Is there a gap in a qubit chain with the moves 0110 ↔ 1010 and 1011 ↔ 1101?

Each site of an infinite chain has the states |0⟩, |1⟩, and H = Σhᵢ, where hᵢ acts on 4 consecutive sites as P₁ + P₂ + (1/2)P₃, with orthogonal projectors on
P₁: |0110⟩ − |1010⟩
P₂: 3|1011⟩ − |1101⟩
P₃: the span of |0101⟩, |0111⟩
Bound Δ, the infimum of the positive spectrum over all finite defects and domain walls between zero-energy states.

All bounds are rounded outwards (lower ones down, upper ones up). The percentage width comes from the printed bounds, as does the percentage after “at least”, which is rounded down.

The moves conserve the count N(1). Up to period 3, the repeating patterns on which no term acts are 0, 1 and 001.

Upper bounds. H maps a finite defect in such patterns only to other shapes and positions of it, and any positive level among these is at least Δ (z is the Bloch phase per step, tried at ±1). A search of hundreds of defects for low levels gave these examples:
- …111 0 111… only hops, in steps of 1. On it 10H = 15 − 3z − 3z⁻¹. At z = 1 this is 9/10.
- …000 111… cannot move. On it H = 1/2.
- …000 11 000… and …000 101 000… form a closed class, which stays in place. On it 2H = [[1,−1], [−1,2]]. Here the lowest level is (3 − √5)/4 ≤ 0.1910.
- …111 01 000… reaches more than 1000 shapes. Keeping 3, 10, 40, 200, 1000 of them, always adding the narrowest neighbour (widths up to 4, 11, 41, 201, 1001), and minimizing ⟨H²⟩/⟨H⟩, which ignores zero modes, gives Δ ≤ 0.125, 0.114220, 0.114220, 0.114220, 0.114220.

On 5 sites, h₁+h₂ splits the strings on which it acts into connected classes:
00101 (and 3 more with this spectrum): 1/2
00110 01010: [[1,−1], [−1,2]]/2, characteristic polynomial 4x² − 6x + 1, eigenvalues (3 − √5)/4, (3 + √5)/4
01011 01101 10101: [[14,−3,0], [−3,6,−5], [0,−5,10]]/10, characteristic polynomial 10x³ − 30x² + 25x − 4, eigenvalues 0.209, 1.22, 1.57
01100 10100: [[1,−1], [−1,1]]/2, eigenvalues 0, 1
10110 11010: [[7,−4], [−4,3]]/5, characteristic polynomial 5x² − 10x + 1, eigenvalues (5 − 2√5)/5, (5 + 2√5)/5
10111 11011 11101: [[14,−3,0], [−3,10,−3], [0,−3,1]]/10, characteristic polynomial 200x³ − 500x² + 292x − 1, eigenvalues 0.00344, 0.921, 1.58

On 7 sites, h₁+h₂+h₃+h₄ has these lowest classes:
0000110 0001010 (and 4 more with this spectrum): [[1,−1], [−1,2]]/2, characteristic polynomial 4x² − 6x + 1, eigenvalues (3 − √5)/4, (3 + √5)/4
0101100 0110100 1001100 1010100: [[19,−8,0,0], [−8,11,0,−5], [0,0,5,−5], [0,−5,−5,15]]/10, characteristic polynomial 80x⁴ − 400x³ + 616x² − 304x + 39, eigenvalues 0.198, 0.567, 1.75, 2.49
1011000 1101000 (and 1 more with this spectrum): [[7,−4], [−4,3]]/5, characteristic polynomial 5x² − 10x + 1, eigenvalues (5 − 2√5)/5, (5 + 2√5)/5
1011100 1101100 1110100: [[14,−3,0], [−3,15,−8], [0,−8,6]]/10, characteristic polynomial 100x³ − 350x² + 311x − 31, eigenvalues 0.114, 1.32, 2.07
1011110 1101110 1110110 1111010: [[14,−3,0,0], [−3,15,−3,0], [0,−3,15,−8], [0,0,−8,6]]/10, characteristic polynomial 1000x⁴ − 5000x³ + 8270x² − 4795x + 447, eigenvalues 0.114, 1.12, 1.65, 2.11
1011111 1101111 1110111 1111011 1111101: [[14,−3,0,0,0], [−3,15,−3,0,0], [0,−3,15,−3,0], [0,0,−3,10,−3], [0,0,0,−3,1]]/10, characteristic polynomial 2500x⁵ − 13750x⁴ + 27575x³ − 23900x² + 7584x − 27, eigenvalues 0.00360, 0.890, 1.13, 1.54, …

Lower bounds. Let εₘ be the least nonzero level of m consecutive terms with open ends. Terms more than 3 apart commute, so their products are ≥ 0, and ‖h‖ ≤ 1. Squaring the block and adding its translates, as Knabe did, then gives Δ ≥ (mεₘ − 3²)/(m − 3), which no length below makes positive. More flexibly, a semidefinite program makes Σᵢⱼhᵢhⱼ/(m − |i − j|) − γΣhᵢ/m + Y⊗1 − 1⊗Y ≥ 0 on the block, where Y acts on the excited states of m − 1 terms, within each class of strings that they connect. Over all translates Y cancels and only distant products are missing, so H² ≥ γH and Δ ≥ γ.
m | largest matrix | εₘ ≥ | in the class of | unknowns in Y | γ | seconds
4 | 10 | 0.00360 | 1011111 | 73 | 0.114219 | 0.2
5 | 19 | 0.00360 | 10111111 | – | not run | 0.03
6 | 34 | 0.00360 | 101111111 | – | not run | 0.05
7 | 62 | 0.00360 | 1011111111 | – | not run | 0.1
8 | 117 | 0.00360 | 10111111111 | – | not run | 0.2
9 | 207 | 0.00360 | 101111111111 | – | not run | 0.4

What mattered at m = 4. Each version of that inequality is limited by a worst block state (uncertified), whose products at distance 0, 1, … add up to about the best γ, in units of its energy. With Y = 0 it has 17.5, 4.2, 17.5, 60.8% of its energy on successive terms, whereas Y forces equal shares.
version | % of its energy in the leading parts of h | products by distance | γ
Y = 0 | P₁: 64, P₃: 36, the rest: <1 | 0.821, −0.223, −0.011, −1.282 | none
full | P₁: 49, P₂: 45, P₃: 6 | 0.968, −0.810, −0.044, ≈0 | 0.114219

So 0.114219 ≤ Δ ≤ 0.114220, a width of under 0.001% of the upper bound. The level ε₉ ≤ 0.00361, with ≈0, ≈0, ≈0, ≈0, ≈0, <1, 2, 38, 60% of its energy on successive terms, lies at least 96% below Δ: the ends put it inside the bulk gap.